Three lower bounds compared for a linear rotor in an axial field

(a) A linear rotor has H = L² + V with V = 10 cos θ + 4 cos²θ − 16 cos³θ, in units of its rotational constant. E₀ is its lowest energy with L_z = 2. Bound E₀ by a solvable potential, by a factorization and by Temple's inequality.
(b) As in (a), with V = 16 cos θ + 4 cos²θ − 16 cos³θ.

Bounds are rounded outwards (lower ones down, upper ones up), and energy variances are rounded up. Gaps, percentages and ratios of misses come from the rounded numbers as printed.

(a) Writing ψ = f(θ) sin²θ e^(2iϕ) turns H into −∇² + V on f, where ∇²f = f″ + 5f′ cot θ, with weight sin⁵θ, and V gains the constant 6. With c = cos θ ∈ [−1, 1] and the constant 6 included, V = −16c³ + 4c² + 10c + 6.

Without V, level n is n(n + 5). Since
  V − 7/2 = −16c³ + 4c² + 10c + 5/2 = 16(c + 3/8)²(1 − c) + (1/4)(c + 1) ≥ 0
min–max gives E₀ ≥ 7/2.

For real W(θ), integrating ‖f′ + Wf‖² by parts gives H = A†A + U, with A = d/dθ + W and U = V + div W − W², where div W = W′ + 5W cot θ. As A†A ≥ 0, E₀ ≥ inf U, and a number lies under U if the difference can be written with no negative term. With W = (bc² + a) sin θ, U = b²c⁶ + (2ab − b²)c⁴ + (8b − 16)c³ + (a² − 2ab + 4)c² + (6a − 2b + 10)c + 6 − a², and inf U is largest near a = −0.613 and b = 2.33. For W = (2c² − 3/5) sin θ,
  div W = 16c³ − 38c/5 and W² = −4c⁶ + 32c⁴/5 − 69c²/25 + 9/25
  U = 4c⁶ − 32c⁴/5 + 169c²/25 + 12c/5 + 141/25
  U − 27/5 = 4c⁶ − 32c⁴/5 + 169c²/25 + 12c/5 + 6/25 = (c + 1/5)²[(c + 4/5)²[4(c − 1)² + 8/25] + (16c/25 + 7523/2500)] + c²/4 + (113/12500 − 43c/6250) ≥ 0
so E₀ ≥ 27/5 = 5.4.

Let E₁ be the next level in this sector. Without V, level n is n(n + 5). Since
  V − 7/2 = −16c³ + 4c² + 10c + 5/2 = 16(c + 3/8)²(1 − c) + (1/4)(c + 1) ≥ 0
min–max gives E₁ ≥ 6 + 7/2 = 19/2. If E₁ ≥ ρ, then (H − E₀)(H − ρ) ≥ 0, so a state of mean energy η < ρ and variance σ² gives Temple's bounds η − σ²/(ρ − η) ≤ E₀ ≤ η.

For f = 1 − c/2, (H − 6)f = 8c⁴ − 18c³ − c² + 7c. Averaging over the normalized measure, ⟨cⁿ⁺²⟩/⟨cⁿ⟩ = (n + 1)/(n + 7) and odd moments vanish, so ⟨c²⟩ = 1/7, ⟨c⁴⟩ = 1/21, ⟨c⁶⟩ = 5/231 and ⟨c⁸⟩ = 5/429. Then
  ‖f‖² = ⟨c²/4 − c + 1⟩ = 1/28 + 1 = 29/28
  (f, (H − 6)f) = ⟨−4c⁵ + 17c⁴ − 35c³/2 − 9c²/2 + 7c⟩ = 17/21 − 9/14 = 1/6
  ‖(H − 6)f‖² = ⟨64c⁸ − 288c⁷ + 308c⁶ + 148c⁵ − 251c⁴ − 14c³ + 49c²⟩ = 320/429 + 20/3 − 251/21 + 7 = 7388/3003
so η = 6 + (1/6)/(29/28) = 536/87 and σ² = (7388/3003)/(29/28) − (14/87)² < 2.35. Thus E₀ ≥ 536/87 − 2.35/(19/2 − 536/87) > 5.45.

So 5.45 ≤ E₀ ≤ 6.17, a gap of 8.6% of the height above the bottom of the well (8.39). Numerically (uncertified) E₀ ≈ 6.046. On the same scale the lower bounds 3.50, 5.40 and 5.45 miss it by 30%, 7.7% and 7.1%, and the upper by 1.5%.

(b) With c = cos θ ∈ [−1, 1] and the constant 6 included, V = −16c³ + 4c² + 16c + 6.

Without V, level n is n(n + 5). Since
  V − 1 = −16c³ + 4c² + 16c + 5 = (c + 1/2)²(20 − 16c) ≥ 0
min–max gives E₀ ≥ 1.

With W = (bc² + a) sin θ, U = b²c⁶ + (2ab − b²)c⁴ + (8b − 16)c³ + (a² − 2ab + 4)c² + (6a − 2b + 16)c + 6 − a², and inf U is largest near a = −1.20 and b = 2.19. For W = (9c²/4 − 5/4) sin θ,
  div W = 18c³ − 12c and W² = −81c⁶/16 + 171c⁴/16 − 115c²/16 + 25/16
  U = 81c⁶/16 − 171c⁴/16 + 2c³ + 179c²/16 + 4c + 71/16
  U − 4 = (c + 1)²[(c + 1/5)²[(81/16)(c − 6/5)² + 747/400] + (89/1250 − 13c/250)] ≥ 0
so E₀ ≥ 4.

Without V, level n is n(n + 5). Since
  V − 1 = −16c³ + 4c² + 16c + 5 = (c + 1/2)²(20 − 16c) ≥ 0
min–max gives E₁ ≥ 6 + 1 = 7.

For f = 1 − c, (H − 5)f = 16c⁴ − 20c³ − 12c² + 9c + 1. Averaging over the normalized measure, ⟨cⁿ⁺²⟩/⟨cⁿ⟩ = (n + 1)/(n + 7) and odd moments vanish, so ⟨c²⟩ = 1/7, ⟨c⁴⟩ = 1/21, ⟨c⁶⟩ = 5/231 and ⟨c⁸⟩ = 5/429. Then
  ‖f‖² = ⟨c² − 2c + 1⟩ = 1/7 + 1 = 8/7
  (f, (H − 5)f) = ⟨−16c⁵ + 36c⁴ − 8c³ − 21c² + 8c + 1⟩ = 12/7 − 3 + 1 = −2/7
  ‖(H − 5)f‖² = ⟨256c⁸ − 640c⁷ + 16c⁶ + 768c⁵ − 184c⁴ − 256c³ + 57c² + 18c + 1⟩ = 1280/429 + 80/231 − 184/21 + 57/7 + 1 = 1592/429
so η = 5 + (−2/7)/(8/7) = 19/4 and σ² = (1592/429)/(8/7) − (1/4)² < 3.19. Thus E₀ ≥ 19/4 − 3.19/(7 − 19/4) = 2999/900 > 3.33.

So 4.00 ≤ E₀ ≤ 4.75, a gap of 7.8% of the height above the bottom of the well (9.57). Numerically (uncertified) E₀ ≈ 4.574. On the same scale the lower bounds 1.00, 4.00 and 3.33 miss it by 37%, 6.0% and 13%, and the upper by 1.8%. Here the factorization comes 1.244/0.574 ≈ 2.2 times closer than Temple's inequality.